Ground state of 20 particles with the Riesz repulsion 1/r⁴ in a hard-walled ball

20 identical classical particles are confined to the ball ρ ≤ 1 in 3 dimensions. Each of the 190 pairs adds v = 1/r⁴, with r the straight-line distance. Enclose the lowest energy E₀ over all configurations.

Bounds are rounded outwards (lower ones down, upper ones up). Gaps come from the printed bounds.

The tangent in r² at r = 1.45 gives v ≥ 0.67865 − 0.21519r² (rounded outwards). All points lie in a ball of squared radius 1, so Σ_pairs r² ≤ 400, and E₀ ≥ 42.8.

The best of 600 numerical descents (point group C2), with its particles grouped by ρ, and with distances and energies from the unrounded positions:
particles | ρ | nearest r | Σv within
1 | 6×10⁻⁵ | 1 | 0
19 | 1 | 0.77 to 0.79 | 121.44
Pairs between rows add 19.00. The total, verified and rounded up, gives E₀ ≤ 140.5.

Let K(x, x′) = Σ_m K_m(ρ, ρ′) P_m(cos γ), with Legendre polynomials of the angle γ at the centre. If each K_m is a positive semidefinite form in a few functions of ρ, then Σ_ij K, with i = j included, is a sum of squares. Subtracting it and sharing the one-body terms among the pairs gives E₀ ≥ 190 min [v − 2K(x, x′) + W(x) + W(x′)] with W = −K(x, x)/19. With functions adapted to the trial configuration above, a semidefinite program picks K at sampled positions, and the minimum is then bounded rigorously on small cells that cover all positions. Its dual, the relaxed optimum, is a pair distribution that no configuration need have. The table gives its (uncertified) particle count and mean ρ in zones cut midway between the rows above, omitting zones with under 0.01 and merging neighbours whose means nearly coincide. Gaps are relative to 20a|v′(a)| = 213, with a = 0.783 the median nearest distance.
functions for m = 0, 1, … | relaxed optimum | lower bound | gap | seconds
3 1 1 1 | 20 at 1 | 98.7 | 20% | 4.6
4 2 2 1 1 | 20 at 1 | 118.5 | 10% | 3.7
4 3 2 2 1 1 1 | 1 at ≈0, 19 at 1 | 136.4 | 1.9% | 3.9
5 4 3 2 2 2 1 1 1 0 1 | 1 at ≈0, 19 at 1 | 136.7 | 1.8% | 5.2
6 4 3 3 3 2 2 1 2 1 1 1 1 | 1 at ≈0, 19 at 1 | 136.9 | 1.7% | 4.8

A harmonic costs nothing on a thin shell where its own sum vanishes. On the trial's largest row, the unrounded angles give Σ_ij P_m(cos γ) = 1×10⁻⁶, 0.11, 0.16, 0.08, 0.41, 6.11, 25.93, 85.87, 7.35, 1.93, 7.03, 10.18 for m = 1 to 12. Of the best kernel's gap of 3.6 (with shares from unrounded values), 40% is the trial's Σ_ij K, led by m = 6 (17%), m = 3 (6%), m = 2 (5%) and m = 5 (4%). Passing from sampled positions to whole cells loses 1%, and the rest is pairs above the minimum.

The number n of particles with ρ < 0.5 is 1 in the trial and 1 in the best kernel's relaxed optimum. Once n is fixed, pairs with two, one or no particles there can have separate minima. For n = 1 a new kernel gives 19 × 0.7278 + 171 × 0.7171 ≥ 136.4. One more kernel is made for n = 0 and one for n = 2 to 20 together (16 s in all), and each n takes the best bound from any kernel, the earlier ones included:
n | E, at least
0 | 137.4
1 | 136.9
2 | 145.6
3 | 155.0
4 to 20 | 164.0
Bounds above 140.5 rule out all but n = 0 and 1 for a ground state. In all, 136.9 ≤ E₀ ≤ 140.5, a gap of 1.7% against the tangent's 46%.